Covering a molecule with small reduced density matrices: one C=Cl bond and two lone pairs of the cation [CH2+]Cl

The cation CH₂Cl⁺ (SMILES [CH2+]Cl). It lies in the yz plane. Bond lengths in Å: C–Cl 1.57. We keep 8 electrons in 7 localized RHF/def2-SVP orbitals, and freeze the other 16. Filled in the mean field: 1 = σ(C–Cl), 2 = s(Cl), 3 = πx(C–Cl), 4 = py(Cl). Empty: 5 = πx*(C–Cl), 6 = σ*(C–Cl), 7 = outer dxy(Cl). Outer orbitals lie beyond the valence shells.

H = Σ h_pq E_pq + ½ Σ (pq|rs)(E_pq E_rs − δ_qr E_ps), where E_pq = a_p†a_q + b_p†b_q, and a and b annihilate up and down electrons. Our bounds are for this finite model, defined by these rounded integrals, with h_pq = h_qp, (pq|rs) = (qp|rs) = (rs|pq) and all others zero. Repulsion integrals under 8 were replaced by their mean field. All energies are in millihartree.
h11 = −4618, h22 = −4470, h33 = −3941, h44 = −4032, h55 = −3107, h66 = −3423, h77 = −3225, h12 = −304, h16 = 363, h26 = 158, h35 = 344
(11|11) = 728, (11|22) = 410, (11|33) = 484, (11|44) = 460, (11|55) = 480, (11|66) = 596, (11|77) = 470, (22|22) = 636, (22|33) = 470, (22|44) = 529, (22|55) = 319, (22|66) = 425, (22|77) = 564, (33|33) = 479, (33|44) = 449, (33|55) = 385, (33|66) = 445, (33|77) = 503, (44|44) = 542, (44|55) = 330, (44|66) = 432, (44|77) = 549, (55|55) = 530, (55|66) = 469, (55|77) = 346, (66|66) = 552, (66|77) = 444, (77|77) = 618
(12|12) = 16, (13|13) = 50, (14|14) = 34, (15|15) = 22, (16|16) = 131, (17|17) = 13, (23|23) = 75, (24|24) = 102, (25|25) = 28, (26|26) = 50, (27|27) = 55, (34|34) = 25, (35|35) = 88, (36|36) = 25, (37|37) = 75, (46|46) = 24, (47|47) = 93, (56|56) = 32, (57|57) = 20, (67|67) = 15
(11|12) = 29, (11|16) = 27, (11|26) = −80, (11|35) = 22, (22|16) = −98, (22|26) = 41, (22|35) = −112, (33|12) = 24, (33|16) = −45, (33|26) = −32, (33|35) = −55, (44|12) = 24, (44|16) = −82, (44|26) = −19, (44|35) = −76, (55|16) = 86, (55|26) = −46, (55|35) = 81, (66|12) = 12, (66|16) = 35, (66|26) = −49, (66|35) = 18, (77|12) = 29, (77|16) = −93, (77|26) = −22, (77|35) = −102
(12|16) = −21, (12|26) = −23, (12|35) = −9, (13|15) = 13, (13|23) = 30, (13|25) = −19, (13|36) = −15, (13|47) = 37, (13|56) = 31, (14|24) = 30, (14|37) = 32, (14|46) = −23, (14|57) = −12, (15|36) = 15, (15|56) = 20, (16|26) = −13, (16|35) = 82, (17|27) = 14, (17|34) = 14, (17|67) = −13, (23|25) = −44, (23|36) = −20, (23|47) = 71, (23|56) = 10, (24|37) = 73, (24|46) = −23, (24|57) = −39, (25|36) = 8, (25|47) = −42, (25|56) = −10, (26|35) = −17, (27|34) = 34, (27|45) = −18, (27|67) = −16, (34|45) = −12, (34|67) = −14, (36|47) = −24, (37|46) = −25, (37|57) = −38, (46|57) = 11, (47|56) = 17

We want to raise a lower bound on the energy E of the lowest singlet by treating small clusters of orbitals exactly. Which clusters should they be, and how much does it matter that they agree where they overlap? The variational 2-RDM (two-electron reduced density matrix) lower bound, or bootstrap, is a semidefinite program. Its unknowns are the one- and two-body moments (expectation values), and it minimizes ⟨H⟩ under conditions that the true state meets. The moments that it finds, the minimizer, need not be those of any state. They can be taken real, and averaged over spin rotations and the changes of orbitals' signs that leave H unchanged. We start with the sum rules ⟨N⟩ = 8, ⟨E_pq N⟩ = 8⟨E_pq⟩ and ⟨S²⟩ = 0, and with ⟨O†O⟩ ≥ 0 for every O that removes two electrons (the P condition), adds two (Q) or moves one (G). At each step we try several further conditions, and keep the cheapest that gains at least nine tenths as much as the best.

For orbital 1, say, α1 = a1†a1, β1 = b1†b1, α1′ = 1 − α1, n1 = E11, m1 = 2 − n1, S1 is its spin, and z1, s1 and d1 project on zero, single and double occupation. A configuration lists the number of electrons in each orbital. The upper bound comes from a trial state, here the lowest singlet eigenvector, at −21183.679. Its main configurations, with their weights rounded down, are 2222000 95.4%, 2202200 1.2%, 1212110 1.0%, 2212100 0.89%, 0222020 0.35%, 2121101 0.19%. Numbers are computed in floating point unless they are called proved. Proved bounds are rounded outwards. Unproved energies and gains can be off by 1 in their last digit, as we round them so that they add up. Working uses the printed numbers, an expectation value given without working uses the unrounded moments, and a 0 may be a small number rounded.

Step 1. P, Q and G give −21193.657, which leaves a gap of 9.978. We show a few of the moments, rounded, in units of 10⁻⁴. We mostly pick ones that differ a lot from the trial state's, or that a test below depends on.
moment | meaning | trial state | minimizer
d7 | outer dxy(Cl) doubly occupied | 29 | 65
m3n7 | holes in πx(C–Cl) times electrons in outer dxy(Cl) | 43 | 217
n6n7 | electrons in σ*(C–Cl) times electrons in outer dxy(Cl) | 11 | 188
S2·S7 | spin correlation of s(Cl) and outer dxy(Cl) | 5 | 11
S4·S7 | spin correlation of py(Cl) and outer dxy(Cl) | −10 | −14
E52E74 | electrons from s(Cl) to πx*(C–Cl) and from py(Cl) to outer dxy(Cl) | 757 | 1135
E73E64 | electrons from πx(C–Cl) to outer dxy(Cl) and from py(Cl) to σ*(C–Cl) | 334 | 908
Against the trial state, the minimizer changes the terms of H that move no electrons by +11.78. Among the others, it saves most on moving two electrons from s(Cl) and py(Cl) to πx*(C–Cl) and outer dxy(Cl) (−3.85), then two electrons from πx(C–Cl) and py(Cl) to σ*(C–Cl) and outer dxy(Cl) (−3.63), then a pair from πx(C–Cl) to outer dxy(Cl) (−3.46).
With K = n5 + n6 + n7 electrons excited, ⟨K(K − 1)⟩/⟨K⟩ would be 1 for double excitations alone. It is 0.94 in the trial state and 1.67 in the minimizer, whose excitations come in larger bunches.

Erdahl's T1 condition is ⟨O†O + OO†⟩ ≥ 0 for any sum O of products of three annihilators. The three-body terms cancel. T2 is like T1, but for products of a creator followed by two annihilators. The negative eigenvalues of the whole T1 matrix, over spin orbitals, add up to −1800 in those units, with most weight on products of the orbitals 357 (8%), 356 (6%), 347 (5%) and 137 (5%). Those of T2 add up to −8841, led by 5†37 (3%), 7†56 (3%), 6†37 (3%) and 4†35 (2%).

To find the numbered tests, we scan thousands of simple inequalities at the minimizer, and pick a few that it breaks, favouring short ones with a large estimated gain.

(1) The spin of outer dxy(Cl) can't pair fully with py(Cl) and πx*(C–Cl) at once. They have spin j ≤ 1, and its product with a spin ½ is at least −(j + 1)/2. So S7·(S4 + S5) ≥ −s7.
⟨s7 + S4·S7 + S5·S7⟩ = 7 + (−14) + (−9) = −16, which is impossible. The trial state gives 9.4.

(2) The spin of s(Cl) can couple to outer dxy(Cl) only while that holds one electron, and S2·S7 is −¾ in a singlet and ¼ in a triplet. So S2·S7 ≤ ¼ s7.
⟨¼ s7 − S2·S7⟩ = ¼(7) − 11 = −9.25, which is impossible. The trial state gives 2.2.

We can ask that a few orbitals have a positive reduced density matrix, with only the electron numbers and spins that the other orbitals can complete. Its higher moments are new unknowns, shared with any other condition on those orbitals.
A condition's cost is its number of Lagrange multipliers: one for an equation or inequality, and r(r + 1)/2 for each spin block with r rows, which makes 3724 for P, Q and G. Its least eigenvalue is that of its matrix at the current minimizer, in the moments' units, with a row for each distinct product of operators. Its gain is the rise in the bound when we add it and solve again. A density matrix has a row for each allowed state. Higher moments are chosen to make the least eigenvalue as large as possible, even where kept conditions share them.
We rank the small sets of orbitals by an estimate of their gain, and try the leading ones and a few others. Once we have kept two sets of four orbitals, we rank only sets of three, and try a set of four only if a test points to it or it was a runner-up in the last step.
condition | cost | least eigenvalue | gain
density matrix of {2,7} | 15 | −4.6 | 0.352
density matrix of {1,2,3} | 105 | −0.54 | 0.070
density matrix of {1,6,7} | 105 | −3.1 | 0.608
density matrix of {2,4,7} | 105 | −1.2 | 0.662
density matrix of {4,5,7} | 105 | −2.3 | 1.163
density matrix of {1,2,6,7} | 902 | −1.1 | 2.418
density matrix of {3,4,6,7} | 902 | −1.7 | 4.455
We keep the density matrix of {3,4,6,7}, and the gap falls to 5.523.

T2′ extends T2 by letting each of its two squares add its own single annihilators, on any of the same orbitals, to O. Braces limit O to some orbitals. Doublet or quartet limits O to that spin. An independent density matrix keeps its higher moments to itself, which matters only if it has two or more orbitals in common with another. Three-positivity is ⟨O†O⟩ ≥ 0 for every O with terms of degree one and three, with the three-body moments as new unknowns.
How much of that density matrix was needed? Each of these follows from it, and is tried in its place.
condition | cost | least eigenvalue | gain | part of its gain
T1 on {3,4,6,7} | 220 | −23 | 0.828 | 19%
quartet T2 on {3,4,6,7} | 300 | −26 | 1.547 | 35%
density matrices of {3,4,6}, {3,4,7}, {3,6,7} and {4,6,7} | 420 | −2.2 | 1.835 | 41%
independent density matrices of {3,4,6}, {3,4,7}, {3,6,7} and {4,6,7} | 420 | – | 1.707 | 38%
T2′ on {3,4,6,7} | 2928 | −67 | 3.220 | 72%
T1 on {3,4,6,7} plus T2′ on {3,4,6,7} | 3148 | – | 3.222 | 72%
three-positivity on {3,4,6,7} | 5732 | −60 | 4.299 | 96%

Step 2.
moment | meaning | trial state | minimizer
n5 | electrons in πx*(C–Cl) | 513 | 592
z2 | s(Cl) empty | 10 | 22
n5n7 | electrons in πx*(C–Cl) times electrons in outer dxy(Cl) | 24 | 123
S2·S3 | spin correlation of s(Cl) and πx(C–Cl) | 1 | 13
E52E74 | electrons from s(Cl) to πx*(C–Cl) and from py(Cl) to outer dxy(Cl) | 757 | 948
⟨K(K − 1)⟩/⟨K⟩ is 1.42, against 0.94 in the trial state.

(3) This tests the amplitude for moving an electron from σ(C–Cl) to s(Cl) with the T2 operators u = b2†a2a4, v = b1†a2a4 and w = b7†a4a7, writing (u,v) for ⟨u†v + vu†⟩.
(u,u) = ⟨α2β2′α4 + α2′β2α4′⟩ = ⟨½ m2 − z2 + ⅔ S2·S4⟩ = ½(86) − 22 + ⅔(−23) ≈ 5.7
(v,v) = ⟨β1′α2α4 + β1α2′α4′⟩ = ⟨½ m1 − ¼ m1m2 − ¼ m1m4 + ¼ m2m4 + ⅓ S1·S2 + ⅓ S1·S4 + ⅓ S2·S4⟩ = ½(215) − ¼(46) − ¼(38) + ¼(44) + ⅓(−6) + ⅓(6) + ⅓(−23) ≈ 90
(w,w) = ⟨α4α7β7′ + α4′α7′β7⟩ = ⟨½ n7 − d7 + ⅔ S4·S7⟩ = ½(111) − 40 + ⅔(−10) ≈ 8.8
(u,v) = ⟨−b2†b1 + b2†b1α2′ + b2†b1α4′⟩ = ⟨−½ E21 + ½ m2E21 + ⅓ E21m4 − ⅙ E24E41⟩ = −½(68) + ½(10) + ⅓(−1) − ⅙(−3) ≈ −28.8
(u,w) = ⟨a2†b7†b2a7⟩ = ⟨−⅔ S2·S7⟩ = −⅔(9) = −6
(v,w) = ⟨a2†b7†b1a7⟩ = ⟨⅙ E21n7 + ⅓ E71E27⟩ = ⅙(−1) + ⅓(8) = 2.5
For O = 3u + v + w, (O,O) = 9(5.7) + 90 + 8.8 + 6(−28.8) + 6(−6) + 2(2.5) ≈ −54, which is impossible. The trial state gives 39.

(4) The spin of πx(C–Cl) can couple to s(Cl) only while that holds one electron. So S2·S3 ≤ ¼ s2.
⟨¼ s2 − S2·S3⟩ = ¼(41) − 13 = −2.75, which is impossible. The trial state gives 9.1.

condition | cost | least eigenvalue | gain if independent | gain
density matrix of {2,3} | 15 | −1.5 | – | 0.013
density matrix of {1,2,3} | 105 | −0.64 | – | 0.068
density matrix of {1,2,4} | 105 | −0.76 | – | 0.180
density matrix of {1,2,6} | 105 | −1.1 | – | 0.230
density matrix of {1,3,5} | 105 | −0.33 | – | 0.030
density matrix of {4,5,7} | 105 | −0.60 | 0.073 | 0.087
density matrix of {1,2,4,7} | 902 | −0.31 | 0.465 | 0.478
density matrix of {1,2,6,7} | 902 | −0.40 | 0.724 | 0.747
density matrix of {1,3,5,6} | 902 | −0.83 | 1.170 | 1.187
We keep the density matrix of {1,3,5,6}, and the gap falls to 4.336.

Step 3.
moment | meaning | trial state | minimizer
z3 | πx(C–Cl) empty | 145 | 160
m4n6 | holes in py(Cl) times electrons in σ*(C–Cl) | 19 | 72
n5n7 | electrons in πx*(C–Cl) times electrons in outer dxy(Cl) | 24 | 113
S2·S3 | spin correlation of s(Cl) and πx(C–Cl) | 1 | 12
E72E54 | electrons from s(Cl) to outer dxy(Cl) and from py(Cl) to πx*(C–Cl) | −11 | 211
⟨K(K − 1)⟩/⟨K⟩ is 1.31, against 0.94 in the trial state.

The negative eigenvalues of T1 add up to −505, led by 267 (7%), 345 (7%), 357 (5%) and 355 (5%). Those of T2 add up to −2847, led by 5†47 (3%), 4†35 (3%), 7†35 (3%) and 3†25 (3%).

(5) This tests the spins and occupations of s(Cl), πx(C–Cl) and πx*(C–Cl) with the T2 operators u = b2†a2a5, v = b3†a3a5 and w = b7†a5a7.
(u,u) = ⟨α2β2′α5 + α2′β2α5′⟩ = ⟨½ m2 − z2 + ⅔ S2·S5⟩ = ½(82) − 23 + ⅔(−16) ≈ 7.3
(v,v) = ⟨α3β3′α5 + α3′β3α5′⟩ = ⟨½ m3 − z3 + ⅔ S3·S5⟩ = ½(544) − 160 + ⅔(−156) = 8
(w,w) = ⟨α5α7β7′ + α5′α7′β7⟩ = ⟨½ n7 − d7 + ⅔ S5·S7⟩ = ½(106) − 38 + ⅔(−13) ≈ 6.3
(u,v) = ⟨−a2†b3†b2a3⟩ = ⟨⅔ S2·S3⟩ = ⅔(12) = 8
(u,w) = ⟨a2†b7†b2a7⟩ = ⟨−⅔ S2·S7⟩ = −⅔(9) = −6
(v,w) = ⟨a3†b7†b3a7⟩ = ⟨−⅔ S3·S7⟩ = −⅔(−3) = 2
For O = u − v + w, (O,O) = 7.3 + 8 + 6.3 − 2(8) + 2(−6) − 2(2) = −10.4, which is impossible. The trial state gives 21.7.

condition | cost | least eigenvalue | gain if independent | gain
density matrix of {1,2,3} | 105 | −0.71 | 0.111 | 0.122
density matrix of {1,2,6} | 105 | −0.58 | 0.077 | 0.163
density matrix of {1,2,7} | 105 | −0.54 | – | 0.122
density matrix of {4,5,6} | 105 | −0.25 | 0.003 | 0.003
density matrix of {4,5,7} | 105 | −0.94 | 0.149 | 0.195
density matrix of {1,2,6,7} | 902 | −0.30 | 0.510 | 0.687
density matrix of {2,3,5,7} | 902 | −0.43 | 0.483 | 0.516
The last addition has raised the gain of the density matrix of {4,5,7} from 0.087 to 0.195. We keep the density matrix of {1,2,6,7}, and the gap falls to 3.649.

Step 4. The unit is now 10⁻⁵.
moment | meaning | trial state | minimizer
z3 | πx(C–Cl) empty | 1453 | 1585
n5n7 | electrons in πx*(C–Cl) times electrons in outer dxy(Cl) | 245 | 1136
S2·S3 | spin correlation of s(Cl) and πx(C–Cl) | 11 | 125
E72² | a pair from s(Cl) to outer dxy(Cl) | −3379 | −5388
E72E54 | electrons from s(Cl) to outer dxy(Cl) and from py(Cl) to πx*(C–Cl) | −109 | 2092
Against the trial state, the minimizer changes the terms of H that move no electrons by +6.45. Among the others, it saves most on moving two electrons from s(Cl) and py(Cl) to πx*(C–Cl) and outer dxy(Cl) (−1.48), then a pair from s(Cl) to outer dxy(Cl) (−1.11), then two electrons from πx(C–Cl) and py(Cl) to σ*(C–Cl) and outer dxy(Cl) (−0.97).
⟨K(K − 1)⟩/⟨K⟩ is 1.27, against 0.94 in the trial state.

(6) This tests the spins and occupations of s(Cl), πx(C–Cl) and πx*(C–Cl) with the T2 operators u = b3†a3a5, v = b2†a2a5 and w = b6†a5a6.
(u,u) = ⟨α3β3′α5 + α3′β3α5′⟩ = ⟨½ m3 − z3 + ⅔ S3·S5⟩ = ½(5419) − 1585 + ⅔(−1573) ≈ 76
(v,v) = ⟨α2β2′α5 + α2′β2α5′⟩ = ⟨½ m2 − z2 + ⅔ S2·S5⟩ = ½(809) − 200 + ⅔(−156) = 100.5
(w,w) = ⟨α5α6β6′ + α5′α6′β6⟩ = ⟨½ n6 − d6 + ⅔ S5·S6⟩ = ½(2662) − 594 + ⅔(−308) ≈ 532
(u,v) = ⟨−a2†b3†b2a3⟩ = ⟨⅔ S2·S3⟩ = ⅔(125) ≈ 83
(u,w) = ⟨a3†b6†b3a6⟩ = ⟨−⅔ S3·S6⟩ = −⅔(225) = −150
(v,w) = ⟨a2†b6†b2a6⟩ = ⟨−⅔ S2·S6⟩ = −⅔(−88) ≈ 59
For O = 3u − 2v + w, (O,O) = 9(76) + 4(100.5) + 532 − 12(83) + 6(−150) − 4(59) = −514, which is impossible. The trial state gives 757.

condition | cost | least eigenvalue | gain if independent | gain
density matrix of {1,2,3} | 105 | −6.0 | 0.111 | 0.119
density matrix of {2,3,7} | 105 | −2.9 | 0.018 | 0.023
density matrix of {3,5,7} | 105 | −6.2 | 0.087 | 0.144
density matrix of {4,5,7} | 105 | −10 | 0.247 | 0.304
density matrix of {2,3,5,6} | 902 | −2.6 | 0.476 | 0.562
density matrix of {2,3,5,7} | 902 | −3.7 | 0.364 | 0.409
The last addition has raised the gain of the density matrix of {4,5,7} from 0.195 to 0.304. We keep the density matrix of {2,3,5,6}, and the gap falls to 3.087.

Step 5. The unit is now 10⁻⁴.
moment | meaning | trial state | minimizer
m4n5 | holes in py(Cl) times electrons in πx*(C–Cl) | 24 | 68
n5n7 | electrons in πx*(C–Cl) times electrons in outer dxy(Cl) | 24 | 98
E54² | a pair from py(Cl) to πx*(C–Cl) | 40 | 212
E72² | a pair from s(Cl) to outer dxy(Cl) | −338 | −515
E72E54 | electrons from s(Cl) to outer dxy(Cl) and from py(Cl) to πx*(C–Cl) | −11 | 252
⟨K(K − 1)⟩/⟨K⟩ is 1.21, against 0.94 in the trial state.

The negative eigenvalues of T1 add up to −326, led by 345 (11%), 267 (8%), 456 (6%) and 357 (6%). Those of T2 add up to −1676, led by 5†47 (5%), 7†35 (4%), 7†47 (3%) and 5†27 (3%).

(7) This tests the amplitude for moving two electrons from s(Cl) and py(Cl) to πx*(C–Cl) and outer dxy(Cl) with the T2 operators u = b7†a2a7, v = b5†a4a7 and w = b4†a5a7.
(u,u) = ⟨α2α7β7′ + α2′α7′β7⟩ = ⟨½ n7 − d7 + ⅔ S2·S7⟩ = 14
(v,v) = ⟨α4β5′α7 + α4′β5α7′⟩ = ⟨½ n7 + ¼ m4n5 − ¼ m4n7 − ¼ n5n7 + ⅓ S4·S5 + ⅓ S4·S7 + ⅓ S5·S7⟩ = 7
(w,w) = ⟨β4′α5α7 + β4α5′α7′⟩ = ⟨1 − ½ m4 − ½ n5 − ½ n7 + ¼ m4n5 + ¼ m4n7 + ¼ n5n7 + ⅓ S4·S5 + ⅓ S4·S7 + ⅓ S5·S7⟩ = 9704
(u,v) = ⟨−a4†b7†b5a2⟩ = ⟨−⅓ E42E75 − ⅙ E72E45⟩ = −7
(u,w) = ⟨−a5†b7†b4a2⟩ = ⟨−⅓ E52E74 − ⅙ E72E54⟩ = −306
(v,w) = ⟨−a5†b5†b4a4⟩ = ⟨−½ E54²⟩ = −106
For O = 20u + 18v + w, (O,O) = 400(14) + 324(7) + 9704 + 720(−7) + 40(−306) + 36(−106) = −3524, which is impossible. The trial state gives 7982.

condition | cost | least eigenvalue | gain if independent | gain
density matrix of {1,2,4} | 105 | −0.17 | 0.016 | 0.016
density matrix of {2,4,5} | 105 | −0.33 | 0.006 | 0.006
density matrix of {3,5,7} | 105 | −0.26 | 0.016 | 0.053
density matrix of {4,5,7} | 105 | −0.83 | 0.123 | 0.153
density matrix of {2,3,5,7} | 902 | −0.25 | 0.110 | 0.183
density matrix of {2,4,5,7} | 902 | −0.50 | 0.605 | 0.750
We keep the density matrix of {2,4,5,7}, and the gap falls to 2.337.

These five additions cost 4510. Leaving out each addition in turn would lose 0.948, 1.146, 0.956, 0.332 and 0.750. For comparison, P, Q and G would leave 5.829 with the density matrices of all triples at a cost of 3675, or 3.372 with all of T1 at a cost of 6958, or 0.184 with all of T2′ at a cost of 74781.

For the conditions that we kept, the Lagrange multipliers write H as a constant plus terms with nonnegative expectation values (a sum-of-squares certificate, too long to print). Rounding them and the trial state, checking in exact arithmetic and rounding the result outwards proves −21186.017 ≤ E ≤ −21183.678.
Evaluating the certificate in the trial state shows where the remaining gap is, rounded so as to add up: 0.108 in P, 0.199 in Q, 0.929 in G, 0.239 in the density matrix of {3,4,6,7}, 0.173 in the density matrix of {1,3,5,6}, 0.253 in the density matrix of {1,2,6,7}, 0.141 in the density matrix of {2,3,5,6} and 0.295 in the density matrix of {2,4,5,7}.